The transverse-field Ising model on a 13-site fragment of the kagome lattice, at Γ = 1

With Pauli matrices on 13 sites, H = C − Γ Σ Xᵢ and C = Σ J ZᵢZⱼ over 17 bonds:
J = 1 on the path 6–7–…–10, 1–2, 1–4, 2–4, 3–6, 4–7, 4–8, 5–9, 5–10, 8–11, 9–11, 11–12, 11–13, 12–13
Bound the lowest energy E₀.

Bounds are rounded outwards (lower ones down, upper ones up), and the values g(b) are rounded down before they are summed. Errors come from the printed bounds.

C is least, −7, in 486 configurations, such as {4,5,6,11} down, which frustrates 1–2, 7–8, 8–9, 9–10, 12–13. So −7 − 13×1 = −20 ≤ E₀ ≤ −13, the energy with every X = 1. Give each site half of its bonds' energy, of size at most ½Σ|J|. Xᵢ anticommutes with that, so E₀ ≥ −√(1² + 0.5²) − 7×√(1² + 1²) − √(1² + 1.5²) − 4×√(1² + 2²) ≥ −21.765. That ignores frustration. Sharing out only 0.3C, and bounding the rest by C's minimum, E₀ ≥ −0.7×7 − √(1² + 0.15²) − 7×√(1² + 0.3²) − √(1² + 0.45²) − 4×√(1² + 0.6²) ≥ −18.981.

No off-diagonal element is positive, so E₀ ≥ min Hψ/ψ over configurations, for any ψ > 0 (Barta). Take ψ = r^(C/2) with r = 0.713. If flipping site i raises C by 2bᵢ, then Hψ/ψ = Σ g(bᵢ) with g(b) = −b/2 − 0.713ᵇ, which is at least −2.259 at b = 4, −1.863 at 3, −1.509 at 2, −1.213 at 1, −1 at 0, −0.903 at −1, −0.968 at −2, −1.259 at −3, −1.87 at −4. The worst configuration at each value of C:
C | configurations | down spins of the worst | Hψ/ψ
−7 | 486 | {4,5,6,11} | 2g(4) + 2g(2) + 2g(1) + 7g(0) ≥ −16.962
−5 | 972 | {3,4,5,11} | 2g(4) + g(2) + g(1) + 8g(0) + g(−1) ≥ −16.143
−3 | 1296 | {4,6,9} | 2g(4) + g(2) + 2g(1) + 5g(0) + 3g(−2) ≥ −16.357
−1 | 1620 | {1,3,5,11} | g(4) + 2g(2) + g(1) + 6g(0) + 2g(−2) + g(−3) ≥ −15.685
1 | 1350 | {4,5,6} | g(4) + 2g(2) + 2g(1) + 3g(0) + 4g(−2) + g(−4) ≥ −16.445
3 | 1080 | {3,5,11} | g(4) + g(2) + g(1) + 5g(0) + 3g(−2) + g(−3) + g(−4) ≥ −16.014
5 | 720 | {4,6} | g(4) + g(2) + 2g(1) + 2g(0) + 5g(−2) + 2g(−4) ≥ −16.774
7 | 360 | {1,3,5} | 2g(2) + g(1) + 3g(0) + 4g(−2) + g(−3) + 2g(−4) ≥ −16.102
9 | 210 | {1,6} | 2g(2) + g(1) + g(0) + g(−1) + 5g(−2) + 3g(−4) ≥ −16.584
11 | 60 | {1,3} | g(2) + g(1) + 2g(0) + 5g(−2) + g(−3) + 3g(−4) ≥ −16.431
13 | 32 | {6} | g(2) + g(1) + g(−1) + 6g(−2) + 4g(−4) ≥ −16.913
15 | 4 | {3} | g(1) + g(0) + 6g(−2) + g(−3) + 4g(−4) ≥ −16.76
17 | 2 | {} | g(−1) + 7g(−2) + g(−3) + 4g(−4) ≥ −16.418
So Barta's bound is E₀ ≥ −16.962.

The eigenvector certifies −15.89518 ≤ E₀ ≤ −15.89517. It has mean X ≈ 0.85, and weight ≈ 0.44 on the 486 minima of C. Optimized Barta and Rayleigh bounds, with sizes counted after symmetry, and errors from that upper end relative to the 2.89517 that it gains below −13:
  log ψ ∝ C (1 parameter): −16.957 (37%) and −15.831 (2.2%)
  a weight per bond (11 parameters, 0.1 s): −16.562 (23%) and −15.851 (1.5%)
  + ZᵢZⱼ at distance 2 (20 parameters, 0.3 s): −16.100 (7.1%) and −15.8901 (0.18%)
  + all ZᵢZⱼ (33 parameters, 0.4 s): −16.057 (5.6%) and −15.8931 (0.071%)
  + any function of each bᵢ (40 parameters, 0.8 s): −15.955 (2.1%) and −15.8946 (0.020%)
Minimizing ⟨H⟩ subject only to ⟨O†O⟩ ≥ 0 needs no enumeration. It gives −16.236 (12%; 107 moments) with O spanned by 1 and single Paulis, −16.236 (12%; 229 moments) with bond ZZ too and −15.9019 (0.23%; 1275 moments, 2 s) with all bond strings.

The two simple lower bounds at other fields, each retuned, with wC shared out among the sites and the rest bounded by C's minimum:
Γ | w | anticommutation ≥ | r | Barta ≥ | E₀ ≤
0.25 | 0.1 | −10.02 | 0.51 | −9.17 | −8.68
3 | 0.95 | −42.95 | 0.864 | −41.01 | −40.23
10 | 1 | −131.27 | 0.9529 | −130.71 | −130.40